Closed walks for free fermions on the infinite square–octagon lattice

Each site has one fermion mode, and the number of particles is free. Letters name the sites of a cell, subscripts give the cell's coordinates, and H is the sum of h over all translations. Enclose the ground-state energy per cell, e₀, for
  (a) h = (−3a₀₀†b₀₀ − 3b₀₀†c₀₀ − 3c₀₀†d₀₀ − 3a₀₀†d₀₀ − c₀₀†a₁₀ − d₀₀†b₀₁ + h.c.) − a₀₀†a₀₀ − b₀₀†b₀₀ − c₀₀†c₀₀ − d₀₀†d₀₀
  (b) h = (−a₀₀†b₀₀ − b₀₀†c₀₀ − c₀₀†d₀₀ − a₀₀†d₀₀ − 2c₀₀†a₁₀ − 2d₀₀†b₀₁ + h.c.) + a₀₀†a₀₀ + b₀₀†b₀₀ + c₀₀†c₀₀ + d₀₀†d₀₀

Bounds, including intermediate ones, are rounded outwards (lower ones down, upper ones up). Percentages come from the rounded numbers as printed.

(a) Let T be the one-particle matrix, with traces per cell. Filling its negative levels gives e₀ = (tr T − S)/2, with S = tr |T|. S is bounded through the traces of powers of T, which are sums over closed walks. Here tr T = −4. Applied to each site's unit vector, T, T² and T³ give the nonzero amplitudes (with × marking repeats)
  site a (and b, c, d, in another order): {−3 ×2, −1 ×2}, {2, 3 ×4, 6 ×2, 18, 20}, {−123 ×2, −58, −54, −40, −18 ×2, −9 ×8, −3 ×2}
Their squared norms add up to tr T² = 4·20 = 80, tr T⁴ = 4·836 = 3344 and tr T⁶ = 4·39452 = 157808. By Hölder's inequality, √((tr T²)³/tr T⁴) ≤ S ≤ √(n tr T²) for n sites. That is √(80³/3344) ≤ S ≤ √(4·80), or 12.3737 ≤ S ≤ 17.8886.

By the rows' sums of absolute values, every level has a size x between 0 and 8. Sum over the levels a polynomial that is nonnegative there, and whose only odd power is x:
  (x − 3)²(8 − x)(x + 14) = −x⁴ + 139x² − 726x + 1008, so S ≤ (−3344 + 139·80 + 1008·4)/726 = 1968/121 ≤ 16.2645
  (x² − 9x + 14)²(x² + 18x + 95) = x⁶ − 120x⁴ + 6015x² − 20412x + 18620, so S ≤ (157808 − 120·3344 + 6015·80 + 18620·4)/20412 ≤ 15.2954
Finally, e₀ = (−4 − S)/2.

Hence −9.6477 ≤ e₀ ≤ −8.1868, a gap of 24% of the upper bound's depth below the spectrum's mean (at −2). A grid of wavevectors gives −9.104 (uncertified).

(b) Here tr T = 4. Applied to each site's unit vector, T, T² and T³ give the nonzero amplitudes
  site a (and b, c, d): {−2, −1 ×2, 1}, {−4, −2 ×2, 2 ×5, 7}, {−22, −15 ×2, −4 ×4, −2 ×4, 6 ×5, 19}
So tr T² = 4·7 = 28, tr T⁴ = 4·93 = 372 and tr T⁶ = 4·1555 = 6220. By Hölder's inequality, √(28³/372) ≤ S ≤ √(4·28), or 7.6818 ≤ S ≤ 10.5831.

Now x ≤ 5:
  (x − 2)²(5 − x)(x + 9) = −x⁴ + 57x² − 196x + 180, so S ≤ (−372 + 57·28 + 180·4)/196 = 486/49 ≤ 9.9184
  (x² − 6x + 7)²(x² + 12x + 43) = x⁶ − 51x⁴ + 1191x² − 3024x + 2107, so S ≤ (6220 − 51·372 + 1191·28 + 2107·4)/3024 = 1814/189 ≤ 9.5979
  x(x − 3)²(5 − x)(11x² + 121x + 384) = −11x⁶ + 518x⁴ − 9531x² + 17280x, so S ≥ (11·6220 − 518·372 + 9531·28)/17280 = 1114/135 ≥ 8.2518
Finally, e₀ = (4 − S)/2.

Hence −2.7990 ≤ e₀ ≤ −2.1259, a gap of 16% of the upper bound's depth below the spectrum's mean (at 2). A grid of wavevectors gives −2.578.